Temple's inequality for two electrons on an open chain of four sites

The bonds ⟨ij⟩ are 1–2, 2–3, 3–4. An up and a down electron hop with amplitude −t, and have energy U on the same site and V on bonded sites. Enclose the lowest eigenvalue E₀ for
  (a) t = 1; U = 4; V = 0
  (b) t = 1; U = 12; V = 2
  (c) t = 1; U = 4; V = 2

Bounds on energies and overlaps are rounded outwards (lower ones down, upper ones up). Percentages come from the rounded numbers as printed.

(a) Let ψ depend on the particles' sites, in the order named. No off-diagonal element is positive, so by Perron–Frobenius some ground state is nonnegative and has every symmetry. Up to the site permutation (1 4)(2 3), and exchanging the electrons, the amplitudes (with their weights) are ψ₁ on [1,1] (2), ψ₂ on [1,2] (4), ψ₃ on [1,3] (4), ψ₄ on [1,4] (2), ψ₅ on [2,2] (2), ψ₆ on [2,3] (2). The weight w counts the configurations that share an amplitude. H is symmetric for the squared norm Σ wψ², and ⟨H⟩ = Σ wψ(Hψ)/Σ wψ². On the amplitudes, H acts as
  (Hψ)₁ = 4ψ₁ − 2ψ₂
  (Hψ)₂ = −ψ₁ − ψ₃ − ψ₅
  (Hψ)₃ = −ψ₂ − ψ₄ − ψ₆
  (Hψ)₄ = −2ψ₃
  (Hψ)₅ = −2ψ₂ + 4ψ₅ − 2ψ₆
  (Hψ)₆ = −2ψ₃ − 2ψ₅

Delete row and column 3. What is left maps (1, 2, 1, 2, 3) to (0, −3, 0, −2, −4), so none of its levels is below the smallest entry-by-entry ratio of the second vector to the first (Barta). By interlacing, the second level of these equations is at least β = −3/2. Then ⟨(H − E₀)(H − β)⟩ ≥ 0 gives E₀ ≥ ⟨H⟩ − σ²/(β − ⟨H⟩), for a state of variance σ² with ⟨H⟩ < β (Temple), while E₀ ≤ ⟨H⟩.

ψ = (1, 2, 3, 2, 2, 4) has Hψ = (0, −6, −8, −6, −4, −10), and
  ⟨ψ|ψ⟩ = 2 + 16 + 36 + 8 + 8 + 32 = 102
  ⟨ψ|Hψ⟩ = −48 − 96 − 24 − 16 − 80 = −264
  ⟨Hψ|Hψ⟩ = 144 + 256 + 72 + 32 + 200 = 704
So ⟨H⟩ = −264/102 = −44/17 ≤ −2.5882 and σ² = 704/102 − (264/102)² ≈ 0.2030. In terms of the three sums, Temple's bound is (β⟨ψ|Hψ⟩ − ⟨Hψ|Hψ⟩)/(β⟨ψ|ψ⟩ − ⟨ψ|Hψ⟩), so E₀ ≥ [−(3/2)·(−264) − 704]/[−(3/2)·102 + 264] = −308/111 ≥ −2.7748.

ψ = (2, 6, 9, 7, 5, 11) has Hψ = (−4, −16, −24, −18, −14, −28), and
  ⟨ψ|ψ⟩ = 8 + 144 + 324 + 98 + 50 + 242 = 866
  ⟨ψ|Hψ⟩ = −16 − 384 − 864 − 252 − 140 − 616 = −2272
  ⟨Hψ|Hψ⟩ = 32 + 1024 + 2304 + 648 + 392 + 1568 = 5968
So ⟨H⟩ = −2272/866 = −1136/433 ≤ −2.6235 and σ² = 5968/866 − (2272/866)² ≈ 0.0084. Then E₀ ≥ [−(3/2)·(−2272) − 5968]/[−(3/2)·866 + 2272] = −2560/973 ≥ −2.6311. This state's squared overlap with the ground state is at least (β − ⟨H⟩)/(β − E₀) (Eckart), and so by the lower bound at least 0.993.

Hence −2.6311 ≤ E₀ ≤ −2.6235, a gap of 0.29% of the trial energy's depth below the best unsymmetrized configuration (at 0). Numerically (uncertified) E₀ ≈ −2.62494, so the lower bound has 81% of the slack.

(b) Now
  (Hψ)₁ = 12ψ₁ − 2ψ₂
  (Hψ)₂ = −ψ₁ + 2ψ₂ − ψ₃ − ψ₅
  (Hψ)₃ = −ψ₂ − ψ₄ − ψ₆
  (Hψ)₄ = −2ψ₃
  (Hψ)₅ = −2ψ₂ + 12ψ₅ − 2ψ₆
  (Hψ)₆ = −2ψ₃ − 2ψ₅ + 2ψ₆

Delete row and column 3. What is left maps (1, 2, 1, 1, 2) to (8, 2, 0, 4, 2), so β = 0.

ψ = (0, 1, 4, 4, 0, 2) has Hψ = (−2, −2, −7, −8, −6, −4), and
  ⟨ψ|ψ⟩ = 4 + 64 + 32 + 8 = 108
  ⟨ψ|Hψ⟩ = −8 − 112 − 64 − 16 = −200
  ⟨Hψ|Hψ⟩ = 8 + 16 + 196 + 128 + 72 + 32 = 452
So ⟨H⟩ = −200/108 = −50/27 ≤ −1.8518 and σ² = 452/108 − (200/108)² ≈ 0.7558. Then E₀ ≥ [−452]/[200] = −2.26.

ψ = (1, 5, 15, 16, 2, 9) has Hψ = (2, −8, −30, −30, −4, −16), and
  ⟨ψ|ψ⟩ = 2 + 100 + 900 + 512 + 8 + 162 = 1684
  ⟨ψ|Hψ⟩ = 4 − 160 − 1800 − 960 − 16 − 288 = −3220
  ⟨Hψ|Hψ⟩ = 8 + 256 + 3600 + 1800 + 32 + 512 = 6208
So ⟨H⟩ = −3220/1684 = −805/421 ≤ −1.9121 and σ² = 6208/1684 − (3220/1684)² ≈ 0.0303. Then E₀ ≥ [−6208]/[3220] = −1552/805 ≥ −1.9280. This state's squared overlap with the ground state is at least 0.991.

Hence −1.9280 ≤ E₀ ≤ −1.9121, a gap of 0.83% of the trial energy's depth below the best unsymmetrized configuration (at 0). Numerically E₀ ≈ −1.9166, so the lower bound has 72% of the slack.

(c) Now
  (Hψ)₁ = 4ψ₁ − 2ψ₂
  (Hψ)₂ = −ψ₁ + 2ψ₂ − ψ₃ − ψ₅
  (Hψ)₃ = −ψ₂ − ψ₄ − ψ₆
  (Hψ)₄ = −2ψ₃
  (Hψ)₅ = −2ψ₂ + 4ψ₅ − 2ψ₆
  (Hψ)₆ = −2ψ₃ − 2ψ₅ + 2ψ₆

Delete row and column 3. What is left maps (1, 1, 1, 1, 1) to (2, 0, 0, 0, 0), so β = 0.

ψ = (0, 1, 3, 3, 1, 2) has Hψ = (−2, −2, −6, −6, −2, −4), and
  ⟨ψ|ψ⟩ = 4 + 36 + 18 + 2 + 8 = 68
  ⟨ψ|Hψ⟩ = −8 − 72 − 36 − 4 − 16 = −136
  ⟨Hψ|Hψ⟩ = 8 + 16 + 144 + 72 + 8 + 32 = 280
So ⟨H⟩ = −136/68 = −2 and σ² = 280/68 − (136/68)² ≈ 0.1176. Then E₀ ≥ [−280]/[136] = −35/17 ≥ −2.0589.

ψ = (1, 3, 9, 9, 3, 6) has Hψ = (−2, −7, −18, −18, −6, −12), and
  ⟨ψ|ψ⟩ = 2 + 36 + 324 + 162 + 18 + 72 = 614
  ⟨ψ|Hψ⟩ = −4 − 84 − 648 − 324 − 36 − 144 = −1240
  ⟨Hψ|Hψ⟩ = 8 + 196 + 1296 + 648 + 72 + 288 = 2508
So ⟨H⟩ = −1240/614 = −620/307 ≤ −2.0195 and σ² = 2508/614 − (1240/614)² ≈ 0.0061. Then E₀ ≥ [−2508]/[1240] = −627/310 ≥ −2.0226. This state's squared overlap with the ground state is at least 0.998.

Hence −2.0226 ≤ E₀ ≤ −2.0195, a gap of 0.15% of the trial energy's depth below the best unsymmetrized configuration (at 0). Numerically E₀ ≈ −2.02126, so the upper bound has 57% of the slack.